Boundary terms in a cluster bound for the Kondo lattice model on the square lattice at n = 1

Spin-½ electrons move on an infinite two-dimensional lattice. Each site i also has a localized spin ½, labelled i′. The bond vectors, in the lattice basis, are (1,0), (0,1). Each site has four bonds.

  H = −Σ_bonds t T_ij + Σ_sites J_K S_i·S_i′,

with T_ij = Σ_σ (c†_iσ c_jσ + h.c.) and S_i the spin at i. Here t = 1 and J_K = −2. There is n = 1 electron per site, and e is the ground-state energy per site.

Take the cluster 00 01 02 11, with sites numbered 1 to 4 in that order. Sites are named by position, so 10 is the site at (1,0). Which equalities between the means of equivalent operators raise its lower bound on e most, starting from equal weights?

Bounds are rounded outwards (lower ones down, upper ones up). Gaps and percentages come from the printed numbers.

Averaging a ground state over the lattice's symmetries keeps its energy and gives equivalent terms equal means. So if a cluster operator h has the same total coefficient, for each type of term, as one cell of H, then e = ⟨h⟩, which is at least the lowest level λ of h over all sectors of particle number and Sᶻ. Particle–hole symmetry makes a chemical potential unnecessary. A cluster's means refer to the lowest state of h, or to a mixture if there are several. The cluster has the bonds 12 23 24. Equal weights give
  h = −(2/3)(T_12 + T_23 + T_24) − 0.5(S_1·S_1′ + S_2·S_2′ + S_3·S_3′ + S_4·S_4′),
and e ≥ −2.5817. The largest sector has 346 states. Some of the means that should agree are (uncertified)
  S_1·S_1′ 0.179, S_2·S_2′ 0.048, S_4·S_4′ 0.179.

Upper bounds come from trial states. Uncorrelated sites, filled at random so as to minimize just the on-site terms, have energy −0.5. A Fermi sea among frozen local spins (hardly any net spin) gives e ≤ −1.7600. Separate strips holding 4/5 of the bonds, in matrix-product states of bond dimension 50, give e ≤ −1.5061. A gap is the distance from a lower bound to −1.7600, relative to the energy −0.5 + 1.7600 = 1.2600 gained over the uncorrelated sites.

If operators F and G are equivalent in the lattice, a multiple of F − G may be added to h, and the best one forces ⟨F⟩ = ⟨G⟩. Below, operators are averaged over the permutations generated by (1 3). We write q_i = n_i − 1. For the five types of operator whose means disagree most, among simple ones on up to three orbitals, imposing just the most violated relation gives
  q_2² − q_4², with mean 0.241: e ≥ −2.5323;
  S_1′·S_2 − S_2′·S_4, with mean 0.207: e ≥ −2.5750;
  q_1² S_1′·S_2 − q_2² S_2′·S_4, with mean 0.134: e ≥ −2.5728;
  S_4·S_4′ − S_2·S_2′, with mean 0.131: e ≥ −2.5241;
  q_2² S_4·S_4′ − q_1² S_2·S_2′, with mean 0.104: e ≥ −2.5228.
Each step below makes such trials and keeps the best, reoptimizing all coefficients. An arrow is a translation, and ~ another symmetry.
step | F | G | their sites | ⟨F⟩, ⟨G⟩ before | both after | lower bound | its rise as a share of the starting gap
1 | q_2² S_4·S_4′ | q_1² S_2·S_2′ | 01 11 ~ 00 01 | 0.082, −0.022 | 0.031 | −2.5228 | 7.2%
2 | S_1·S_1′ | S_2·S_2′ | 00 → 01 | 0.172, 0.034 | 0.089 | −2.4445 | 10%
3 | q_1² T_24 | q_4² T_12 | 00 01 11 ~ 11 00 01 | 0.651, 0.168 | 0.464 | −2.4348 | 1.2%
4 | q_2² S_1′·S_2′ | q_4² S_2′·S_4′ | 01 00 ~ 11 01 | 0.021, −0.280 | −0.143 | −2.4313 | 0.4%
5 | q_1² | q_4² | 00 → 11 | 0.487, 0.424 | 0.440 | −2.4299 | 0.2%
6 | S_1·S_2′ | S_2·S_4′ | 00 01 ~ 01 11 | 0.044, −0.032 | −0.062 | −2.4270 | 0.4%
7 | q_4² S_1·S_2′ | q_1² S_2′·S_4 | 11 00 01 ~ 00 01 11 | −0.027, −0.055 | −0.022 | −2.4268 | 0.02%
8 | S_2′·S_4′ | S_1′·S_2′ | 01 11 ~ 00 01 | −0.284, −0.380 | −0.302 | −2.4262 | 0.1%
9 | S_1′·S_2 | S_2′·S_4 | 00 01 ~ 01 11 | −0.052, −0.091 | −0.038 | −2.4255 | 0.1%
10 | q_4² S_1′·S_2′ | q_1² S_2′·S_4′ | 11 00 01 ~ 00 01 11 | −0.114, −0.134 | −0.121 | −2.4254 | 0.01%
11 | S_4·S_4′ | S_1·S_1′ | 11 → 00 | 0.106, 0.092 | 0.095 | −2.4216 | 0.5%
12 | q_2² S_1·S_2′ | q_1² S_1′·S_2 | 01 00 ~ 00 01 | −0.003, −0.011 | −0.014 | −2.4216 | 0%
13 | q_2² S_2′·S_4 | q_4² S_2·S_4′ | 01 11 ~ 11 01 | −0.012, −0.018 | −0.014 | −2.4212 | 0.05%

At step 2 the largest mismatch, 0.209 between q_2² and q_1², would have gained 0.0469, against 0.0783 for the one kept. Steps 1, 3, 4, 5, 6, 7, 8, 9, 10, 12 and 13 bring in operators that h did not contain. Rounded to three decimals, which removes steps 3 and 10, the final certificate adds to h
  0.147(q_2² S_4·S_4′ − q_1² S_2·S_2′) + 1.438(S_1·S_1′ − S_2·S_2′) − 0.024(q_2² S_1′·S_2′ − q_4² S_2′·S_4′) − 0.001(q_1² − q_4²) − 0.044(S_1·S_2′ − S_2·S_4′) + 0.001(q_4² S_1·S_2′ − q_1² S_2′·S_4) − 0.01(S_2′·S_4′ − S_1′·S_2′) + 0.069(S_1′·S_2 − S_2′·S_4) + 0.454(S_4·S_4′ − S_1·S_1′) + 0.09(q_2² S_1·S_2′ − q_1² S_1′·S_2) + 0.143(q_2² S_2′·S_4 − q_4² S_2·S_4′).
With 0, 1, 2, … electrons the lowest levels are about −0.01, −1.45, −2.421, −2.422, −2.422, −2.422, −2.421, −1.45, −0.01. The proved minimum gives e ≥ −2.4216. A separate certificate, not shown, has less rounded coefficients, and its own minimum over all particle numbers gives −2.4212.

Optimizing the weights of H's terms imposes 3 relations and gives −2.4216. Whole families (on any orbitals, primed or not), with P_ij = c†_i↑ c†_i↓ c_j↓ c_j↑ + h.c., X_ij = Σ_σ (c†_iσ c_jσ + h.c.)(n_i,−σ − ½), Y_ij = Σ_σ (c†_iσ c_jσ + h.c.)(n_i,−σ − n_j,−σ)² and S_ij = ½ c†_i σ c_j + h.c. (σ being the Pauli matrices), add to that:
family | more relations | lower bound | share of that gap closed
+ the families on up to two orbitals together | 13 | −2.4216 | 0%
+ the families on up to three orbitals together | 32 | −2.4206 | 0.2%
The families q_i², q_i q_j, S_i·S_j, P_ij, X_ij, Y_ij, q_i² q_j², S_k·S_ij, q_k² T_ij and q_k² S_i·S_j, with 32 relations in all, gain next to nothing alone and have no row. The last row took 4 s from a warm start, and the 13 chosen relations reach 99.6% of its gain over their starting point.

The gap 0.6606 of the best bound splits among the terms of H by the difference of their uncertified means:
term | coefficient per site | mean in the bound | in the best trial state | part of the gap
S_i·S_i′ | −2 | 0.0936 | 0.1095 | −0.0318
T_ij | −2 | 1.1167 | 0.7705 | 0.6924

Result: −2.4206 ≤ e ≤ −1.7600, a gap of 52%. The lower bound comes from adding the families on up to three orbitals together, by a separate certificate that is not shown.